Which orbitals need the T2′ condition

Example 1: the hydroperoxide ion with its O1–H bond stretched to 1.65 Å, in 6-31G*

The hydroperoxide ion (HO₂⁻, SMILES O[O-], with its heavy atoms numbered from the left), with its O1–H bond stretched from 0.96 to 1.65 Å. Its nuclei are fixed at these points, in Å:
O1 0.158 0.656 0
O2 0.021 −0.794 0
H −1.429 1.107 0
We keep 14 electrons in 28 localized RHF/6-31G* orbitals, and freeze 4 core electrons. Filled in Hartree–Fock: 1 = s(O1), 2 = pz(O1), 3 = σ(O1–O2), 4 = σ(O1–H), 5 = s(O2), 6 = pz(O2), 7 = p(O2). Empty: 8 = σ*(O1–O2), 9 = σ*(O1–H). Outer (empty, and beyond the valence shells): 10–18 = s, px, py, pz, dxy, dyz, dz², dxz, dx²−y² on O1; 19–27 = s, px, py, pz, dxy, dyz, dz², dxz, dx²−y² on O2; 28 = s on H.

H is the Hamiltonian in these orbitals, defined by its integrals rounded to doubles, and E₀ is its lowest singlet energy, in this finite basis and not the continuum. Energies are in millihartree, measured from the Hartree–Fock energy, rounded to −149.99616 hartree. Hartree–Fock means the solution that our iterations reach, which need not be the lowest. Bounds are proved, rounding errors included, and other numbers are only computed. The bounds are rounded outwards, and the windows between them come from the printed numbers, as do percentages. A solve can stop short of its optimum, usually by under 0.1 millihartree, so two solves of the same program can differ slightly.

A lower bound L comes from a semidefinite program that writes H − L as a sum of squares, plus terms that vanish at this electron number and spin. The P, Q and G conditions supply the squares O†O in which O is a sum of terms a_p a_q (P), of terms a†_p a†_q (Q), or of terms a†_p a_q and a constant (G). The T2′ condition supplies (C + u)†(C + u) + (C + v)(C + v)†, whose three-body parts cancel. Here C is a sum of cubic terms a†_p a_q a_r, and u and v are sums of single annihilators. We use the doublet part of T2′, in which C has spin ½ and is a sum of terms E_pq a_r, where E_pq = a†_p↑ a_q↑ + a†_p↓ a_q↓. The dual program minimizes the energy over one- and two-electron density matrices that give the vanishing terms a zero mean and no allowed square a negative one. No real state need have these relaxed density matrices. A square's mean is a quadratic form in its coefficients, so each condition says that this form's matrix has no negative eigenvalue. To write it, we normal-order the terms with respect to Hartree–Fock, and count distinct products of spin-orbital operators as orthonormal.

An upper bound comes from a trial state, for which we try two or more choices of orbitals and starting point, suggested by a rough solve with T2′, and keep the most promising. Apart from the bound, we compute the state's second-order perturbation correction, from a random sample of its terms if there are too many to sum.

A selected-CI trial state of about 1 million determinants in localized orbitals gives E₀ ≤ −439.7, and second-order perturbation theory would lower its energy by 4.0. P, Q and G give E₀ ≥ −574.9, so the window between the bounds is 135.2 wide.

The whole T2′ matrix has rows for 28³ = 21952 index triples pqr. It gives E₀ ≥ −451.1, a window of 11.4. To see which orbitals it needs, we now allow only the triples with at least one index in a set A, and let u and v range over all orbitals. Each round tries adding each group of orbitals to A, and keeps the change that gains most per new triple. We stop once we have 94% of the whole matrix's gain or 70% of its triples, or when only one group is left. A group's change in occupation is the sum of |occupation − Hartree–Fock occupation| over its orbitals.
group | orbitals | change in occupation in the trial state | in the relaxed density matrices of P, Q and G
filled(O1) | 1, 2 | 0.069 | 0.223
σ(O1–O2) | 3, 8 | 0.194 | 0.288
σ(O1–H) | 4, 9 | 0.533 | 0.792
filled(O2) | 5–7 | 0.204 | 0.470
outer s(O1) | 10 | 0.009 | 0.014
outer p(O1) | 11–13 | 0.035 | 0.049
outer d(O1) | 14–18 | 0.022 | 0.037
outer s(O2) | 19 | 0.009 | 0.014
outer p(O2) | 20–22 | 0.037 | 0.051
outer d(O2) | 23–27 | 0.022 | 0.037
outer(H) | 28 | 0.004 | 0.014

Before trying a change, we find the lowest and the fifth-lowest eigenvalue of the enlarged T2′ matrix at the present relaxed density matrices, in thousandths. A negative eigenvalue is a violation, and any above −0.05 is shown as 0. We also find the excess pair energy: how much lower the relaxed density matrices put the mean of H's double excitations ij → ab, from occupied to empty orbitals, than the trial state does. It counts the excitations whose four indices would contain an allowed triple for the first time. We leave it out where it is negligible for every change, and altogether if the relaxed one-electron density matrix, with either none or all of the triples, is far from the trial state's.

Round 1, with A empty.
change | new triples | lowest eigenvalue | fifth | excess pair energy
filled(O1) | 4376 | −16.8 | −6.9 | 29.7
σ(O1–O2) | 4376 | −22.9 | −12.1 | 34.9
σ(O1–H) | 4376 | −38.8 | −18.7 | −1.6
filled(O2) | 6327 | −21.5 | −15.6 | 35.3
outer s(O1) | 2269 | −1.2 | −1.0 | 7.3
outer p(O1) | 6327 | −4.3 | −2.8 | 11.8
outer d(O1) | 9785 | −7.0 | −3.5 | 29.5
outer s(O2) | 2269 | −1.4 | −1.1 | 7.8
outer p(O2) | 6327 | −5.1 | −2.9 | 12.9
outer d(O2) | 9785 | −6.8 | −3.6 | 27.8
outer(H) | 2269 | −1.3 | −0.3 | 1.4
Gains (here and below, from the unrounded bounds), largest first: filled(O2) 40.0, filled(O1) 20.6, σ(O1–O2) 20.1, outer d(O1) 16.8, outer d(O2) 15.9, σ(O1–H) 15.2, outer p(O2) 5.3, outer p(O1) 4.8, outer s(O2) 0.66, outer s(O1) 0.58, outer(H) 0.29.
We add filled(O2), which allows 28³ − 25³ = 6327 triples and gives E₀ ≥ −534.9, a window of 95.2.

Round 2, with A = {5–7}.
change | new triples | lowest eigenvalue | fifth | excess pair energy
filled(O1) | 3458 | −16.6 | −7.6 | 30.5
σ(O1–O2) | 3458 | −23.8 | −11.5 | 25.1
σ(O1–H) | 3458 | −31.3 | −12.7 | 7.0
outer s(O1) | 1801 | −2.5 | −1.4 | 6.1
outer p(O1) | 4977 | −5.6 | −3.9 | 11.3
outer d(O1) | 7625 | −9.5 | −4.1 | 24.4
outer s(O2) | 1801 | −1.8 | −1.2 | 0.8
outer p(O2) | 4977 | −3.1 | −2.5 | 2.1
outer d(O2) | 7625 | −2.6 | −1.9 | 5.6
outer(H) | 1801 | −2.2 | −1.0 | 1.2
Gains, largest first: σ(O1–O2) 32.7, filled(O1) 32.3, σ(O1–H) 24.2, outer d(O1) 24.1, outer p(O1) 12.0, outer d(O2) 11.2, outer p(O2) 7.9, outer s(O1) 3.9, outer s(O2) 3.4, outer(H) 2.6.
We add σ(O1–O2), which allows 28³ − 23³ = 9785 triples and gives E₀ ≥ −502.2, a window of 62.5.

Round 3, with A = {3, 5–8}.
change | new triples | lowest eigenvalue | fifth | excess pair energy
filled(O1) | 2906 | −13.5 | −6.0 | 21.1
σ(O1–H) | 2906 | −23.9 | −8.9 | 3.0
outer s(O1) | 1519 | −3.1 | −1.3 | 4.7
outer p(O1) | 4167 | −4.9 | −2.6 | 8.4
outer d(O1) | 6335 | −7.3 | −2.9 | 14.0
outer s(O2) | 1519 | −0.8 | −0.4 | 0.2
outer p(O2) | 4167 | −2.3 | −1.2 | 0.6
outer d(O2) | 6335 | −1.4 | −1.0 | 1.0
outer(H) | 1519 | −1.5 | −0.8 | 1.0
Gains, largest first: filled(O1) 32.7, σ(O1–H) 23.4, outer d(O1) 22.6, outer p(O1) 12.6, outer s(O1) 5.3, outer d(O2) 3.9, outer p(O2) 3.8, outer(H) 2.9, outer s(O2) 1.2.
We add filled(O1), which allows 28³ − 21³ = 12691 triples and gives E₀ ≥ −469.5, a window of 29.8.

Round 4, with A = {1–3, 5–8}.
change | new triples | lowest eigenvalue | fifth | excess pair energy
σ(O1–H) | 2402 | −16.0 | −3.4 | −2.8
outer s(O1) | 1261 | −2.2 | −0.8 | 0.5
outer p(O1) | 3429 | −3.1 | −1.3 | 1.2
outer d(O1) | 5165 | −1.6 | −1.1 | 2.3
outer s(O2) | 1261 | −0.6 | −0.3 | 0.0
outer p(O2) | 3429 | −1.7 | −0.6 | 0.0
outer d(O2) | 5165 | −1.1 | −0.5 | 0.1
outer(H) | 1261 | −1.5 | −0.8 | 0.6
Gains, largest first: σ(O1–H) 17.1, outer d(O1) 7.9, outer p(O1) 5.6, outer(H) 3.8, outer s(O1) 2.2, outer p(O2) 2.2, outer d(O2) 2.0, outer s(O2) 0.70.
We add σ(O1–H), which allows 28³ − 19³ = 15093 triples and gives E₀ ≥ −452.4, a window of 12.7.

So 69% of the triples gain 122.5 of the possible 123.8, or 99%.

Example 2: the anion CH₃N₂O⁻ (SMILES N=[C-]NO) with its H5–N1–C–N3 dihedral at 20°, in the valence orbitals of 6-31G

The definitions and methods carry over from above, with every symbol now referring to this example.

The anion CH₃N₂O⁻ (SMILES N=[C-]NO, with its heavy atoms numbered from the left), turned about its N1–C bond so that the dihedral H5–N1–C–N3 is 20° (from 5°). Its nuclei are fixed at these points, in Å:
N1 0.036 −0.036 −1.827
C 0.185 −0.503 −0.636
N3 0.074 0.442 0.4
O −0.189 −0.131 1.735
H5 0.175 1.007 −1.943
H6 −0.524 1.278 0.325
H7 −0.018 −1.065 1.539
We keep 24 electrons in 19 localized RHF/6-31G valence orbitals, freeze 8 core electrons and leave out everything beyond the span of the intrinsic atomic orbitals (built on a minimal ANO-RCC basis). Filled in Hartree–Fock: 1 = sp(N1), 2 = σ(N1–C), 3 = π(N1–C), 4 = σ(N1–H5), 5 = sp(C), 6 = σ(C–N3), 7 = sp(N3), 8 = σ(N3–O), 9 = σ(N3–H6), 10 = sp(O), 11 = p(O), 12 = σ(O–H7). Empty: 13 = σ*(N1–C), 14 = π*(N1–C), 15 = σ*(N1–H5), 16 = σ*(C–N3), 17 = σ*(N3–O), 18 = σ*(N3–H6), 19 = σ*(O–H7).

Energies are in millihartree, measured from the Hartree–Fock energy, rounded to −223.09790 hartree.

A selected-CI trial state of about 1 million determinants in localized orbitals gives E₀ ≤ −218.7, and second-order perturbation theory would lower its energy by 0.33. P, Q and G give E₀ ≥ −284.9, so the window between the bounds is 66.2 wide.

The whole T2′ matrix has rows for 19³ = 6859 index triples pqr. It gives E₀ ≥ −221.6, a window of 2.9. To see which orbitals it needs, we now allow only the triples with at least two indices in a set A, and let u and v range over all orbitals. Each round tries adding each group of orbitals to A, and also loosening the rule so that a triple needs one index fewer in A, and keeps the change that gains most per new triple.
group | orbitals | change in occupation in the trial state | in the relaxed density matrices of P, Q and G
sp(N1) | 1 | 0.011 | 0.024
σ(N1–C) | 2, 13 | 0.043 | 0.056
π(N1–C) | 3, 14 | 0.122 | 0.180
σ(N1–H5) | 4, 15 | 0.059 | 0.075
sp(C) | 5 | 0.023 | 0.048
σ(C–N3) | 6, 16 | 0.049 | 0.072
sp(N3) | 7 | 0.015 | 0.037
σ(N3–O) | 8, 17 | 0.101 | 0.145
σ(N3–H6) | 9, 18 | 0.052 | 0.073
sp(O) | 10 | 0.006 | 0.009
p(O) | 11 | 0.002 | 0.004
σ(O–H7) | 12, 19 | 0.048 | 0.065

Round 1, with A empty.
change | new triples | lowest eigenvalue | fifth | excess pair energy
sp(N1) | 55 | 0 | 0 | 2.2
σ(N1–C) | 212 | −2.9 | −1.3 | 9.0
π(N1–C) | 212 | −5.0 | −1.8 | 12.5
σ(N1–H5) | 212 | −4.6 | −2.5 | 5.4
sp(C) | 55 | 0 | 0 | 4.6
σ(C–N3) | 212 | −3.6 | −1.8 | 12.3
sp(N3) | 55 | 0 | 0 | 2.3
σ(N3–O) | 212 | −3.2 | −0.6 | 9.4
σ(N3–H6) | 212 | −5.0 | −2.8 | 7.2
sp(O) | 55 | 0 | 0 | 0.5
p(O) | 55 | 0 | 0 | 0.5
σ(O–H7) | 212 | −4.0 | −1.3 | 4.9
Gains (here and below, from the unrounded bounds), largest first: σ(N3–H6) 0.79, σ(N1–H5) 0.67, σ(C–N3) 0.53, π(N1–C) 0.44, σ(O–H7) 0.42, σ(N1–C) 0.38, σ(N3–O) 0.19, sp(N1) 0.00, sp(C) 0.00, sp(N3) 0.00, sp(O) 0.00, p(O) 0.00.
We add σ(N3–H6), which allows 2³ + 3·2²·17 = 212 triples and gives E₀ ≥ −284.1, a window of 65.4.

Round 2, with A = {9, 18}.
change | new triples | lowest eigenvalue | fifth | excess pair energy
sp(N1) | 247 | −2.4 | −1.0 | 2.6
σ(N1–C) | 572 | −4.2 | −3.4 | 10.0
π(N1–C) | 572 | −7.8 | −5.1 | 14.7
σ(N1–H5) | 572 | −7.4 | −4.5 | 6.2
sp(C) | 247 | −5.0 | −2.6 | 6.6
σ(C–N3) | 572 | −8.3 | −6.9 | 16.6
sp(N3) | 247 | −4.4 | −3.2 | 5.5
σ(N3–O) | 572 | −9.0 | −6.8 | 12.6
sp(O) | 247 | −0.8 | −0.5 | 0.8
p(O) | 247 | −0.5 | −0.3 | 0.6
σ(O–H7) | 572 | −6.1 | −4.7 | 5.9
looser rule | 1734 | −15.8 | −10.0 | 9.9
Gains, largest first: looser rule 10.3, σ(C–N3) 5.6, σ(N3–O) 4.8, π(N1–C) 2.6, σ(N1–H5) 1.7, σ(N1–C) 1.6, sp(N3) 1.6, σ(O–H7) 1.5, sp(C) 1.1, sp(N1) 0.27, sp(O) 0.15, p(O) 0.09.
We add σ(C–N3), which allows 4³ + 3·4²·15 = 784 triples and gives E₀ ≥ −278.5, a window of 59.8.

Round 3, with A = {6, 9, 16, 18}.
change | new triples | lowest eigenvalue | fifth | excess pair energy
sp(N1) | 391 | −3.6 | −2.3 | 4.8
σ(N1–C) | 836 | −7.1 | −5.8 | 12.2
π(N1–C) | 836 | −11.2 | −7.1 | 14.4
σ(N1–H5) | 836 | −10.5 | −6.3 | 8.1
sp(C) | 391 | −5.1 | −3.8 | 7.1
sp(N3) | 391 | −4.0 | −2.5 | 3.1
σ(N3–O) | 836 | −8.4 | −6.6 | 9.2
sp(O) | 391 | −1.2 | −0.8 | 1.0
p(O) | 391 | −0.9 | −0.5 | 0.7
σ(O–H7) | 836 | −8.3 | −5.3 | 6.5
looser rule | 2700 | −16.5 | −10.5 | 12.7
Gains, largest first: looser rule 20.7, σ(N3–O) 8.4, π(N1–C) 8.0, σ(N1–C) 5.8, σ(N1–H5) 4.4, sp(C) 3.1, sp(N3) 3.1, σ(O–H7) 3.1, sp(N1) 1.6, sp(O) 0.52, p(O) 0.31.
We add σ(N3–O), which allows 6³ + 3·6²·13 = 1620 triples and gives E₀ ≥ −270.2, a window of 51.5.

Round 4, with A = {6, 8, 9, 16–18}.
change | new triples | lowest eigenvalue | fifth | excess pair energy
sp(N1) | 487 | −3.8 | −2.6 | 5.0
σ(N1–C) | 1004 | −7.6 | −5.9 | 11.9
π(N1–C) | 1004 | −12.5 | −8.5 | 14.4
σ(N1–H5) | 1004 | −10.8 | −6.9 | 8.1
sp(C) | 487 | −5.7 | −4.4 | 6.6
sp(N3) | 487 | −4.3 | −3.0 | 2.7
sp(O) | 487 | −1.4 | −0.7 | 0.8
p(O) | 487 | −0.8 | −0.5 | 0.4
σ(O–H7) | 1004 | −9.7 | −6.6 | 4.4
looser rule | 3042 | −14.1 | −10.3 | 11.7
Gains, largest first: looser rule 22.1, π(N1–C) 12.5, σ(N1–C) 7.8, σ(O–H7) 6.9, σ(N1–H5) 6.0, sp(C) 4.8, sp(N3) 4.8, sp(N1) 2.4, sp(O) 1.0, p(O) 0.52.
We add π(N1–C), which allows 8³ + 3·8²·11 = 2624 triples and gives E₀ ≥ −257.7, a window of 39.0.

Round 5, with A = {3, 6, 8, 9, 14, 16–18}.
change | new triples | lowest eigenvalue | fifth | excess pair energy
sp(N1) | 535 | −3.4 | −2.7 | 3.2
σ(N1–C) | 1076 | −9.6 | −6.1 | 9.8
σ(N1–H5) | 1076 | −11.0 | −7.1 | 6.2
sp(C) | 535 | −6.6 | −4.2 | 4.6
sp(N3) | 535 | −3.2 | −2.4 | 1.2
sp(O) | 535 | −1.4 | −0.8 | 0.7
p(O) | 535 | −0.9 | −0.6 | 0.4
σ(O–H7) | 1076 | −10.9 | −6.2 | 4.4
looser rule | 2904 | −14.5 | −9.2 | 7.0
Gains, largest first: looser rule 22.6, σ(N1–C) 10.2, σ(N1–H5) 9.0, σ(O–H7) 8.3, sp(C) 6.3, sp(N3) 3.6, sp(N1) 3.1, sp(O) 1.2, p(O) 0.58.
We add sp(C), which allows 9³ + 3·9²·10 = 3159 triples and gives E₀ ≥ −251.4, a window of 32.7.

Round 6, with A = {3, 5, 6, 8, 9, 14, 16–18}.
change | new triples | lowest eigenvalue | fifth | excess pair energy
sp(N1) | 541 | −3.7 | −2.7 | 3.1
σ(N1–C) | 1076 | −6.6 | −5.1 | 7.4
σ(N1–H5) | 1076 | −10.4 | −6.7 | 5.7
sp(N3) | 541 | −2.7 | −1.8 | 0.7
sp(O) | 541 | −1.4 | −0.9 | 0.7
p(O) | 541 | −0.8 | −0.6 | 0.3
σ(O–H7) | 1076 | −10.1 | −5.6 | 3.1
looser rule | 2700 | −10.2 | −7.2 | 4.4
Gains, largest first: looser rule 19.1, σ(N1–C) 9.8, σ(N1–H5) 9.2, σ(O–H7) 7.3, sp(N1) 3.6, sp(N3) 3.1, sp(O) 1.3, p(O) 0.55.
We add σ(N1–C), which allows 11³ + 3·11²·8 = 4235 triples and gives E₀ ≥ −241.6, a window of 22.9.

Round 7, with A = {2, 3, 5, 6, 8, 9, 13, 14, 16–18}.
change | new triples | lowest eigenvalue | fifth | excess pair energy
sp(N1) | 517 | −2.9 | −1.9 | 1.7
σ(N1–H5) | 1004 | −8.3 | −5.4 | 3.7
sp(N3) | 517 | −1.7 | −1.3 | 0.3
sp(O) | 517 | −1.2 | −0.8 | 0.6
p(O) | 517 | −0.7 | −0.5 | 0.3
σ(O–H7) | 1004 | −9.7 | −4.4 | 2.5
looser rule | 2112 | −7.0 | −5.3 | 2.1
Gains, largest first: looser rule 15.1, σ(N1–H5) 9.8, σ(O–H7) 6.8, sp(N1) 3.9, sp(N3) 2.7, sp(O) 1.3, p(O) 0.52.
We add σ(N1–H5), which allows 13³ + 3·13²·6 = 5239 triples and gives E₀ ≥ −231.8, a window of 13.1.

So 76% of the triples gain 53.1 of the possible 63.3, or 84%.

Example 3: [CH₃O···H···SH]⁻ with H1 2.25 Å from O and 1.33 Å from S (singlet), in STO-3G

The definitions and methods carry over from above, with every symbol now referring to this example.

The reacting complex [CH₃O···H···SH]⁻, with H1 2.25 Å from O and 1.33 Å from S, in a straight line. Its nuclei are fixed at these points, in Å:
H1 −0.184 −0.639 0
O −0.731 1.543 0
C 0.447 2.312 0
H4 0.135 3.355 0
H5 1.054 2.122 −0.892
H6 1.054 2.122 0.892
S 0.14 −1.929 0
H8 −1.132 −2.305 0
We keep 22 electrons in 17 localized RHF/STO-3G orbitals, and freeze 14 core electrons. Filled in Hartree–Fock: 1 = σ(H1–S), 2 = s(O), 3 = pz(O), 4 = p(O), 5 = σ(O–C), 6 = σ(C–H4), 7 = σ(C–H5), 8 = σ(C–H6), 9 = sp(S), 10 = pz(S), 11 = σ(S–H8). Empty: 12 = σ*(H1–S), 13 = σ*(O–C), 14 = σ*(C–H4), 15 = σ*(C–H5), 16 = σ*(C–H6), 17 = σ*(S–H8).

Energies are in millihartree, measured from the Hartree–Fock energy, rounded to −507.02434 hartree.

A selected-CI trial state of about 1 million determinants in localized orbitals gives E₀ ≤ −143.3, and second-order perturbation theory would lower its energy by less than 0.01. P, Q and G give E₀ ≥ −180.6, so the window between the bounds is 37.3 wide.

The whole T2′ matrix has rows for 17³ = 4913 index triples pqr. It gives E₀ ≥ −144.4, a window of 1.1. To see which orbitals it needs, we now allow only the triples with all three indices in a set A, and let u and v range over all orbitals. Each round tries adding each group of orbitals to A, and keeps the change that gains most. Where two tries are the same up to symmetry, we may solve just one.
group | orbitals | change in occupation in the trial state | in the relaxed density matrices of P, Q and G
σ(H1–S) | 1, 12 | 0.054 | 0.083
s(O) | 2 | 0.006 | 0.008
pz(O) | 3 | 0.012 | 0.031
p(O) | 4 | 0.014 | 0.038
σ(O–C) | 5, 13 | 0.068 | 0.091
σ(C–H4) | 6, 14 | 0.048 | 0.064
σ(C–H5) | 7, 15 | 0.049 | 0.065
σ(C–H6) | 8, 16 | 0.049 | 0.065
sp(S) | 9 | 0.008 | 0.009
pz(S) | 10 | 0.001 | 0.002
σ(S–H8) | 11, 17 | 0.057 | 0.088

We start with σ(O–C) and σ(S–H8), where the trial state changes the occupations most. That allows 4³ = 64 triples and gives E₀ ≥ −180.6, a window of 37.3.

Round 1, with A = {5, 11, 13, 17}.
change | new triples | lowest eigenvalue | fifth | excess pair energy
σ(H1–S) | 152 | −5.3 | −2.4 | 2.6
s(O) | 61 | −0.3 | 0 | 0.4
pz(O) | 61 | 0 | 0 | 2.8
p(O) | 61 | −0.8 | 0 | 3.8
σ(C–H4) | 152 | −4.7 | −2.1 | 5.9
σ(C–H5) | 152 | −4.7 | −2.2 | 6.0
σ(C–H6) | 152 | −4.7 | −2.2 | 6.0
sp(S) | 61 | 0 | 0 | 0.0
pz(S) | 61 | −0.1 | 0 | 0.1
Gains (here and below, from the unrounded bounds), largest first: σ(H1–S) 0.93, σ(C–H4) 0.50, σ(C–H5) 0.48, σ(C–H6) 0.48, s(O) 0.00, pz(O) 0.00, p(O) 0.00, sp(S) 0.00, pz(S) 0.00.
We add σ(H1–S), which allows 6³ = 216 triples and gives E₀ ≥ −179.6, a window of 36.3.

Round 2, with A = {1, 5, 11–13, 17}.
change | new triples | lowest eigenvalue | fifth | excess pair energy
s(O) | 127 | −1.6 | −0.6 | 0.5
pz(O) | 127 | −1.0 | −0.1 | 2.8
p(O) | 127 | −3.1 | −2.2 | 3.6
σ(C–H4) | 296 | −8.1 | −3.5 | 6.1
σ(C–H5) | 296 | −8.2 | −2.8 | 6.2
σ(C–H6) | 296 | −8.2 | −2.8 | 6.2
sp(S) | 127 | −1.9 | −0.8 | 0.4
pz(S) | 127 | −0.5 | −0.1 | 0.4
Gains, largest first: sp(S) 1.0, σ(C–H4) 0.79, σ(C–H5) 0.61, σ(C–H6) 0.61, p(O) 0.49, s(O) 0.19, pz(S) 0.05, pz(O) 0.01.
We add sp(S), which allows 7³ = 343 triples and gives E₀ ≥ −178.6, a window of 35.3.

Round 3, with A = {1, 5, 9, 11–13, 17}.
change | new triples | lowest eigenvalue | fifth | excess pair energy
s(O) | 169 | −1.4 | −0.4 | 0.5
pz(O) | 169 | −0.7 | 0 | 2.8
p(O) | 169 | −3.2 | −2.4 | 3.5
σ(C–H4) | 386 | −8.7 | −3.6 | 6.1
σ(C–H5) | 386 | −9.2 | −2.8 | 6.1
σ(C–H6) | 386 | −9.2 | −2.8 | 6.1
pz(S) | 169 | −0.9 | −0.2 | 0.5
Gains, largest first: σ(C–H4) 0.90, p(O) 0.84, σ(C–H5) 0.68, σ(C–H6) 0.68, pz(S) 0.42, s(O) 0.27, pz(O) 0.04.
We add σ(C–H4), which allows 9³ = 729 triples and gives E₀ ≥ −177.7, a window of 34.4.

Round 4, with A = {1, 5, 6, 9, 11–14, 17}.
change | new triples | lowest eigenvalue | fifth | excess pair energy
s(O) | 271 | −1.5 | −1.0 | 0.8
pz(O) | 271 | −0.9 | −0.3 | 3.0
p(O) | 271 | −5.8 | −3.7 | 2.6
σ(C–H5) | 602 | −12.7 | −5.0 | 12.4
σ(C–H6) | 602 | −12.7 | −5.0 | 12.4
pz(S) | 271 | −1.0 | −0.4 | 0.6
Gains, largest first: σ(C–H5) 3.8, σ(C–H6) 3.8, p(O) 2.5, s(O) 0.70, pz(S) 0.58, pz(O) 0.19.
We add σ(C–H5), which allows 11³ = 1331 triples and gives E₀ ≥ −173.9, a window of 30.6.

Round 5, with A = {1, 5–7, 9, 11–15, 17}.
change | new triples | lowest eigenvalue | fifth | excess pair energy
s(O) | 397 | −1.7 | −1.1 | 1.3
pz(O) | 397 | −4.6 | −3.0 | 3.0
p(O) | 397 | −6.0 | −3.7 | 2.8
σ(C–H6) | 866 | −17.0 | −11.4 | 8.4
pz(S) | 397 | −1.1 | −0.4 | 0.6
Gains, largest first: σ(C–H6) 14.5, p(O) 3.9, pz(O) 2.5, s(O) 1.3, pz(S) 0.79.
We add σ(C–H6), which allows 13³ = 2197 triples and gives E₀ ≥ −159.4, a window of 16.1.

Round 6, with A = {1, 5–9, 11–17}.
change | new triples | lowest eigenvalue | fifth | excess pair energy
s(O) | 547 | −1.8 | −1.1 | 1.4
pz(O) | 547 | −5.9 | −3.6 | 2.0
p(O) | 547 | −5.8 | −3.3 | 2.6
pz(S) | 547 | −1.4 | −0.7 | 0.7
Gains, largest first: p(O) 5.6, pz(O) 4.6, s(O) 2.9, pz(S) 1.2.
We add p(O), which allows 14³ = 2744 triples and gives E₀ ≥ −153.9, a window of 10.6.

Round 7, with A = {1, 4–9, 11–17}.
change | new triples | lowest eigenvalue | fifth | excess pair energy
s(O) | 631 | −2.5 | −1.3 | 1.1
pz(O) | 631 | −5.4 | −3.3 | 1.0
pz(S) | 631 | −1.2 | −0.7 | 0.6
Gains, largest first: pz(O) 4.9, s(O) 3.6, pz(S) 1.5.
We add pz(O), which allows 15³ = 3375 triples and gives E₀ ≥ −148.9, a window of 5.6.

Round 8, with A = {1, 3–9, 11–17}.
change | new triples | lowest eigenvalue | fifth | excess pair energy
s(O) | 721 | −3.2 | −1.1 | 0.7
pz(S) | 721 | −1.1 | −0.7 | 0.4
Gains, largest first: s(O) 4.3, pz(S) 1.6.
We add s(O), which allows 16³ = 4096 triples and gives E₀ ≥ −144.7, a window of 1.4.

So 83% of the triples gain 35.9 of the possible 36.2, or 99%.